Is there a complete gap above band 1 of a centred rectangular lattice with plane group cm?

An atom in the infinite continuum has H = −∇² + V with

V = −1.5 cos x cos y − 0.4 sin 2y.

The coordinates are the phases bᵢ·r of the conventional cell's reciprocal basis, so ∇² = ∂x² + 0.75∂y², with energies in units of ħ²b₁²/2m. Reciprocal vectors G = (h, j) have integer entries with h + j even, and |G|² = h² + 0.75j². Bound Δ = min E₂(k) − max E₁(k), over the whole Brillouin zone of the primitive cell.

Bounds are rounded outwards (lower ones down, upper ones up), and squared distances are rounded up. Percentages and bounds on Δ come from the printed numbers, unless marked “before rounding” or “by slope”.

Term by term V ≥ −(1.5×1 + 0.4×1) = −1.9, and subdividing the cell proves V ≥ v = −1.67. Treated as separate oscillators (uncertified), the wells give Δ ≈ 1.7.

well at (in units of π) | per primitive cell | V | curvatures κ | quanta √(2κ) | lowest level
(0, 0.12) | 1 | −1.67 | 1.39, 1.88 | 1.67, 1.94 | 0.14

Symmetry and time reversal leave 1/4 of the zone, a quadrilateral with corners Γ = (0, 0), (0, 1), (7/8, 0) and (1/8, 1), where |k|² ≤ 49/64. Plane waves up to a cutoff give upper bounds. On the rest H(k) ≥ d(G) = (|G| − |k|max)² − 1.67. If every d exceeds 1.5, subtracting Σ V|G⟩⟨G|V/(d − 1.5) over them (Schur) gives a lower matrix, whose levels below 1.5 are lower bounds at every k. Where a coarse search puts the edges, the two matrices give:

G² up to | waves | least d | E₁ at (0, 1) | E₂ at (1/2, 1/2)
4 | 9 | (√7 − 0.875)² − 1.67 ≈ 1.47 | ≤ 0.030, no lower bound | ≤ 0.623, no lower bound
12 | 23 | (√15.75 − 0.875)² − 1.67 ≈ 7.9 | [−0.01726, −0.01683] | [0.59350, 0.59379]
27 | 47 | (√27.75 − 0.875)² − 1.67 ≈ 17.6 | [−0.017102, −0.017101] | [0.593613, 0.593614]

With 47 waves, the symmetry points and corners show that Δ ≤ 0.594 + 0.018 = 0.612:

k | levels for V = 0 | E₁ | E₂
Γ | 0, 7/4 (×4) | [−0.329, −0.328] | [1.449, 1.450]
(1/2, 1/2) | 7/16 (×2) | [−0.163, −0.162] | [0.593, 0.594]
(0, 1) | 3/4 (×2) | [−0.018, −0.017] | [0.694, 0.695]
(7/8, 0) | 0.77 (×3) | [−0.029, −0.028] | [0.692, 0.693]

In between, use that H(k) − |k|² is affine in k. Cut the domain into six cells and freeze the lowest state of each centre. Its energy is at least E₁ and convex in k, so the corners prove E₁ ≤ 0.131, as the worst cell keeps the better bound that the same test gave on a larger cell, from which it was cut:

corners | top Ritz value there | bound kept from a larger cell
Γ, (0, 1), (1/16, 1/2) | −0.244, 0.213, −0.201 | 0.131 on Γ, (0, 1), (1/8, 1)
Γ, (7/16, 0), (1/2, 1/2) | −0.271, −0.195, −0.022 | –
Γ, (1/2, 1/2), (1/16, 1/2) | −0.272, −0.021, −0.188 | –
(1/16, 1/2), (0, 1), (1/8, 1) | −0.082, 0.035, 0.028 | –
(1/16, 1/2), (1/2, 1/2), (1/8, 1) | −0.128, −0.101, 0.093 | –
(7/16, 0), (7/8, 0), (1/2, 1/2) | −0.143, 0.082, −0.092 | –

For E₂, cut the domain afresh, and in each cell add to the lower matrix a large multiple of the projector on the centre's lowest state. That has rank one, so the least eigenvalue μ is still at most E₂. For any point c, μ − |k − c|² is concave in k, so its least value at the corners bounds the whole cell. With rounded entries this gives E₂ ≥ 0.472, as the worst cell keeps the better bound that the same test gave on a larger cell, from which it was cut:

corners | μ there | c | squared distance to c | least difference | bound kept from a larger cell
Γ, (0, 1), (1/8, 1) | 1.338, 0.569, 0.564 | (0.08, 1) | 0.757, 0.007, 0.003 | 0.561 | –
Γ, (1/4, 1/4), (1/16, 1/2) | 1.442, 0.885, 0.917 | (0.19, 0.33) | 0.118, 0.009, 0.038 | 0.876 | –
Γ, (7/16, 0), (1/2, 1/2) | 1.408, 0.847, 0.461 | (1/2, 1/2) | 0.438, 0.192, 0 | 0.461 | 0.472 on Γ, (7/8, 0), (1/2, 1/2)
(1/16, 1/2), (1/2, 1/2), (1/8, 1) | 0.859, 0.570, 0.594 | (0.33, 0.73) | 0.112, 0.069, 0.097 | 0.497 | –
(1/4, 1/4), (1/2, 1/2), (1/16, 1/2) | 0.878, 0.515, 0.920 | (1/2, 1/2) | 0.110, 0, 0.192 | 0.515 | –
(7/16, 0), (7/8, 0), (1/2, 1/2) | 0.814, 0.648, 0.565 | (0.64, 0.31) | 0.114, 0.128, 0.047 | 0.518 | –

Conversely, E₁ ≥ −0.01710166 at (0, 1) and E₂ ≤ 0.59361354 at (1/2, 1/2), so Δ ≤ 0.61071520. The slack is the distance to that, as a share of its size. Now bisect the worst cell repeatedly, each half keeping its parent's bound if that is better. Here the corner values and distances aren't rounded. For comparison, the last column uses only that √(E + 1.67) has slope at most 1 in k, with at least as many cells.

cells | max E₁ ≤ | min E₂ ≥ | Δ ≥ | slack | time | Δ ≥, by slope
2 + 2 | 0.254 | 0.200 | −0.054 | 109% | 11 ms | −2.444
6 + 6 | 0.131 | 0.472 | 0.341 | 44% | 48 ms | −1.285
24 + 24 | −0.003 | 0.585 | 0.588 | 3.7% | 0.2 s | −0.168
100 + 100 | −0.01710129 | 0.59361304 | 0.61071433 | 0.00014% | 0.8 s | 0.344

So 0.61071433 ≤ Δ ≤ 0.61071520, and the gap is complete. Before rounding, the cutoff's uncertainty in the two levels behind the upper bound makes up 72% of this interval. Discarding the cells whose bounds rule them out puts the maximum within 0.004 of (0, 1) and the minimum within 0.0018 of (1/2, 1/2), up to symmetry, so the gap is indirect. The oscillator estimate is about 2.8 times the gap.

The same proof at other depths gives:

V scaled by | max E₁ | min E₂ | Δ
0.25 | [0.626, 0.627] | [0.516, 0.517] | [−0.111, −0.109]
0.5 | [0.431, 0.432] | [0.566, 0.567] | [0.134, 0.136]
0.75 | [0.213, 0.214] | [0.589, 0.592] | [0.375, 0.379]
1 | [−0.01710166, −0.01710129] | [0.59361304, 0.59361354] | [0.61071433, 0.61071520]

The gap opens between 0.25 and 0.5 times this depth.